Branching on symmetry in a 2-RDM bound: 8 electrons in 6 orbitals of NiClH

NiClH, bent to 120°. It lies in the xy plane. Bond lengths in Å: Ni–H 1.52. We keep 8 electrons in 6 localized ROHF/def2-SVP orbitals of the triplet, and freeze the other 38. Filled in the mean field: 1 = d(Ni), 2 = p(Cl), 3 = σ(Ni–H). Half filled: 4 = dyz(Ni), 5 = d′(Ni). Empty: 6 = σ*(Ni–H).

H = Σ h_pq E_pq + ½ Σ (pq|rs)(E_pq E_rs − δ_qr E_ps), where E_pq = a_p†a_q + b_p†b_q, and a and b annihilate up and down electrons. Our bounds are for this finite model, defined by these rounded integrals, with h_pq = h_qp, (pq|rs) = (qp|rs) = (rs|pq) and all others zero. Repulsion integrals under 4 were replaced by their mean field. All energies are in millihartree.
h11 = −4928, h22 = −2517, h33 = −2905, h44 = −4859, h55 = −4765, h66 = −2302, h12 = −46, h13 = 94, h15 = −19, h16 = 257, h23 = 54, h25 = −229, h26 = 125, h35 = −487, h36 = −50, h56 = −163
(11|11) = 1007, (11|22) = 293, (11|33) = 389, (11|44) = 947, (11|55) = 932, (11|66) = 357, (22|22) = 492, (22|33) = 191, (22|44) = 293, (22|55) = 285, (22|66) = 242, (33|33) = 526, (33|44) = 376, (33|55) = 390, (33|66) = 335, (44|44) = 1032, (44|55) = 910, (44|66) = 355, (55|55) = 966, (55|66) = 354, (66|66) = 297
(12|12) = 4, (13|13) = 7, (14|14) = 36, (15|15) = 27, (16|16) = 12, (25|25) = 7, (26|26) = 20, (35|35) = 27, (36|36) = 71, (45|45) = 43, (46|46) = 5, (56|56) = 11
(11|13) = −19, (11|15) = 7, (11|16) = −77, (11|23) = −7, (11|25) = 52, (11|26) = −33, (11|35) = 113, (11|36) = 33, (11|56) = 45, (22|12) = 12, (22|16) = −7, (22|25) = −15, (22|26) = 49, (22|35) = 19, (22|36) = 15, (33|12) = −4, (33|13) = −13, (33|16) = −14, (33|23) = 7, (33|25) = 16, (33|26) = −25, (33|36) = −106, (33|56) = 20, (44|13) = −16, (44|15) = 6, (44|16) = −71, (44|23) = −7, (44|25) = 53, (44|26) = −33, (44|35) = 108, (44|36) = 38, (44|56) = 43, (55|13) = −16, (55|15) = 6, (55|16) = −69, (55|23) = −5, (55|25) = 54, (55|26) = −32, (55|35) = 120, (55|36) = 31, (55|56) = 49, (66|13) = −5, (66|16) = −8, (66|25) = 9, (66|26) = −13, (66|35) = 10, (66|36) = −31, (66|56) = 11
(13|15) = 5, (13|16) = 5, (14|46) = −4, (16|25) = −5, (16|35) = −11, (16|56) = −5, (23|36) = −7, (24|45) = 5, (25|26) = −7, (25|35) = 7, (34|45) = 6, (35|36) = 16, (35|56) = 10, (36|56) = −8

We want a narrow window on the energy E of the lowest triplet. Does symmetry help more than further positivity conditions? The variational 2-RDM (two-electron reduced density matrix) lower bound, or bootstrap, is a semidefinite program. Its unknowns are the one- and two-body moments (expectation values), and it minimizes ⟨H⟩ under conditions that the true state meets. The moments that it finds, the minimizer, need not be those of any state. They can be taken real, and averaged over spin rotations and the changes of orbitals' signs that leave H unchanged. For an open shell, averaging over rotations makes the program smaller but the bound weaker. We start with the sum rules ⟨N⟩ = 8, ⟨E_pq N⟩ = 8⟨E_pq⟩ and ⟨S²⟩ = 2, and with ⟨O†O⟩ ≥ 0 for every O that removes two electrons (the P condition), adds two (Q) or moves one (G). Our plan from the start is to branch on a symmetry. In the first step we compare that with some cheap conditions, and then we set a target for the gap. At each later step we try further conditions, going on to larger ones, up to a limit, if none gains much. We shortlist them by their results, and from that list keep the cheapest that meets the target, or else the cheapest that gains at least two thirds as much as the best.

For orbital 1, say, α1 = a1†a1, β1 = b1†b1, α1′ = 1 − α1, n1 = E11, m1 = 2 − n1, q1 = n1 − 1, S1 is its spin, and z1 and s1 project on zero and single occupation. A configuration lists the number of electrons in each orbital. The upper bound comes from a trial state, here the lowest triplet eigenvector, at −17621.267. Its main configurations, with their weights rounded down, are 222110 98.6%, 220112 0.68%, 221111 0.24%, 121121 0.17%, 112121 0.03%, 202112 0.03%. Numbers are computed in floating point unless they are called proved. Proved bounds are rounded outwards. Unproved energies and gains can be off by 1 in their last digit, as we round them so that they add up. Working uses the printed numbers, an expectation value given without working uses the unrounded moments, and a 0 may be a small number rounded.

Step 1. P, Q and G give −17623.239, which leaves a gap of 1.972. We show a few of the moments, rounded, in units of 10⁻⁴. We mostly pick ones that differ a lot from the trial state's, or that a test below depends on.
moment | meaning | trial state | minimizer
m1 | holes in d(Ni) | 26 | 123
q5 | excess electrons in d′(Ni) | 23 | 93
s5 | d′(Ni) singly occupied | 9965 | 9896
z3 | σ(Ni–H) empty | 72 | 91
S3·S4 | spin correlation of σ(Ni–H) and dyz(Ni) | 3 | 49
E53 | an electron from σ(Ni–H) to d′(Ni) | 172 | 305
E61 | an electron from d(Ni) to σ*(Ni–H) | 170 | 327
Against the trial state, the minimizer changes the terms of H that move no electrons by +3.40. Among the others, it saves most on moving an electron from σ(Ni–H) to d′(Ni) (−0.80), then an electron from d(Ni) to σ*(Ni–H) (−0.74), then an electron from σ(Ni–H) to σ*(Ni–H) (−0.73).

To find the numbered tests, we scan thousands of simple inequalities at the minimizer, and pick a few that it breaks, favouring short ones with a large estimated gain.

(1) The spin of dyz(Ni) can couple to σ(Ni–H) only while that holds one electron, and S3·S4 is −¾ in a singlet and ¼ in a triplet. So S3·S4 ≤ ¼ s3.
⟨¼ s3 − S3·S4⟩ = ¼(60) − 49 = −34, which is impossible. The trial state gives 8.7. Mixing in 34/42.7 ≈ 80% of the trial state would repair it, so alone it can close at most that much of the gap.

Erdahl's T1 condition is ⟨O†O + OO†⟩ ≥ 0 for any sum O of products of three annihilators. The three-body terms cancel. T2 is like T1, but for products of a creator followed by two annihilators. Braces limit O to some orbitals. Three sets in braces give the orbitals for each of O's three factors. Doublet or quartet limits O to that spin. We can ask that a few orbitals have a positive reduced density matrix, with only the electron numbers and spins that the other orbitals can complete. Its higher moments are new unknowns, shared with any other condition on those orbitals.
A condition's cost is its number of Lagrange multipliers: one for an equation or inequality, and r(r + 1)/2 for each spin block with r rows, which makes 2034 for P, Q and G. Its least eigenvalue is that of its matrix at the current minimizer, in the moments' units, with a row for each distinct product of operators. Its gain is the rise in the bound when we add it and solve again. A density matrix has a row for each allowed state. Higher moments are chosen to make the least eigenvalue as large as possible, even where kept conditions share them.
To search for good orbitals for a type of condition, we estimate the gains of many choices, solve with up to three of the most promising, and list the best. Other candidates may just take the orbitals of a numbered test. In all we solve with 9 conditions, and list 6.
condition | cost | least eigenvalue | gain
(1) alone | 1 | – | 0.070
(1) for every choice of orbitals | 30 | – | 0.083
T2 on {3,4} | 39 | −37 | 0.051
quartet T2 on {3,6}†{1,5,6}{3,5,6} | 78 | −25 | 0.335
density matrices of {1,4,6}, {3,4,5} and {3,4,6} | 231 | −7.7 | 0.396
T1 on {6}{1,2,3,6}{1,2,3,4,5} | 396 | −38 | 0.491

Now consider symmetry. Every term of H changes the number of electrons in {4} by an even amount, so an eigenstate can be taken to have a definite parity there, which is that of the number of singly occupied orbitals.
{4} is odd in the trial state, which requires −1 + s4 = 0. The minimizer has ⟨−1 + s4⟩ = −10000 + 9957 = −43, which shows that it mixes in the other parity.

We can add the density matrix of such a set with both parities, or branch: solve once with only its even states and once with only its odd ones, and take the lower of the two bounds.
orbitals | both parities | even | odd | gain
{4} | −17623.239 | −17572.133 | −17622.920 | 0.319
As planned, we branch on {4}, which gains less than the best of the conditions above, even though we put a low cap on their cost. Adding all of T1 instead would gain 1.067 at a cost of 2695. The even branch is already above the trial state, so only the odd one needs more work, and its gap is 1.653. We set a target of 0.4. From now on, a density matrix keeps only the states that can occur in that branch.

Step 2.
moment | meaning | trial state | minimizer
m1 | holes in d(Ni) | 26 | 107
S3·S4 | spin correlation of σ(Ni–H) and dyz(Ni) | 3 | 43
S3·S5 | spin correlation of σ(Ni–H) and d′(Ni) | −18 | −48
E61 | an electron from d(Ni) to σ*(Ni–H) | 170 | 308
E41E64 | electrons from d(Ni) to dyz(Ni) and from dyz(Ni) to σ*(Ni–H) | 25 | 699

The negative eigenvalues of the whole T1 matrix, over spin orbitals, add up to −419 in those units, with most weight on products of the orbitals 346 (36%), 356 (11%), 366 (10%) and 146 (7%). Those of T2 add up to −2383, led by 6†46 (7%), 1†36 (7%), 4†36 (6%) and 3†34 (5%).

(2) W = S3·S5 − S3·S4 vanishes unless σ(Ni–H) has an unpaired electron. If only orbital 5 has one too, W ≥ −¾, and if only 4 has, W ≥ −¼. If both have, W is 0 in the quartet and ±½√3 in the doublets. So, rounding down, W ≥ −⅞ s3.
⟨⅞ s3 + S3·S5 − S3·S4⟩ = ⅞(46) + (−48) − 43 ≈ −51, which is impossible. The trial state gives 20.8.

(3) This tests the amplitude for moving an electron from d(Ni) to σ*(Ni–H) with the T2 operators u = a4†a3a6, v = b4†a3b6 and w = b4†b1a3, writing (u,v) for ⟨u†v + vu†⟩.
(u,u) = ⟨α3α4′α6 + α3′α4α6′⟩ = ⟨α6 + α3′α4 − α3′α6 − α4α6⟩ = 126 + 40 − 102 − 66 = −2, which is already impossible
(v,v) = ⟨α3β4′β6 + α3′β4β6′⟩ = ⟨β6 + α3′β4 − α3′β6 − β4β6⟩ = 126 + 69 − 100 − 66 = 29
(w,w) = ⟨β1α3β4′ + β1′α3′β4⟩ = ⟨1 − β1′ − α3′ − β4 + β1′α3′ + β1′β4 + α3′β4⟩ = 10000 − 53 − 109 − 5000 + 24 + 26 + 69 = 4957
(u,v) = ⟨a4†b6†b4a6⟩ = −7
(u,w) = ⟨−a6†b4†b1a4⟩ = −284
(v,w) = ⟨−b6†b1 + b6†b1α3′ + b6†b1β4⟩ = −154 + 2 + (−65) = −217
For O = 14u + 6v + w, (O,O) = 196(−2) + 36(29) + 4957 + 168(−7) + 28(−284) + 12(−217) = −6123, which is impossible. The trial state gives 6290. So alone it can close at most 6123/12413 ≈ 49% of the gap.

We solve with 16 conditions, and list 9.
condition | cost | least eigenvalue | gain
(3) alone | 1 | – | 0.062
density matrix of {3,4,5} | 21 | −13 | 0.094
T2 on {3,5} | 39 | −13 | 0.026
(2) for every choice of orbitals | 120 | – | 0.040
quartet T2 on {1,5,6}†{1,5,6}{3,5,6} | 171 | −22 | 0.297
T1 on {1,3,5,6} | 220 | −26 | 0.247
density matrix of {1,3,5,6} | 306 | −4.6 | 1.267
T2 on {1,4,5,6}†{6}{1,3,4} | 378 | −37 | 0.303
T1 on {6}{1,2,3,6}{1,2,3,4,5} | 396 | −37 | 0.333
We keep the density matrix of {1,3,5,6}, and the gap falls to 0.386.

T2′ extends T2 by letting each of its two squares add its own single annihilators, on any of the same orbitals, to O.
That meets the target. Without branching, the same addition and the density matrix of {4} with both parities would leave 0.730. For comparison, the odd branch would leave 0.825 with all of T1 at a cost of 2695, or 0.025 with all of T2′ at a cost of 30201.

For the member of the multiplet with Sz = S, which S₊ annihilates, instead of the average over rotations, P, Q and G alone would cost 5772 and leave an energy gap of 0.182.

For the conditions that we kept, the Lagrange multipliers write H as a constant plus terms with nonnegative expectation values (a sum-of-squares certificate, too long to print). Rounding them and the trial state, checking in exact arithmetic and rounding the result outwards proves that the even branch is at least −17572.133, and that −17621.654 ≤ E ≤ −17621.266.
Evaluating the certificate in the trial state shows where the remaining gap is, rounded so as to add up: 0.027 in P, 0.120 in Q, 0.186 in G and 0.053 in the density matrix of {1,3,5,6}. The other condition has under 0.001.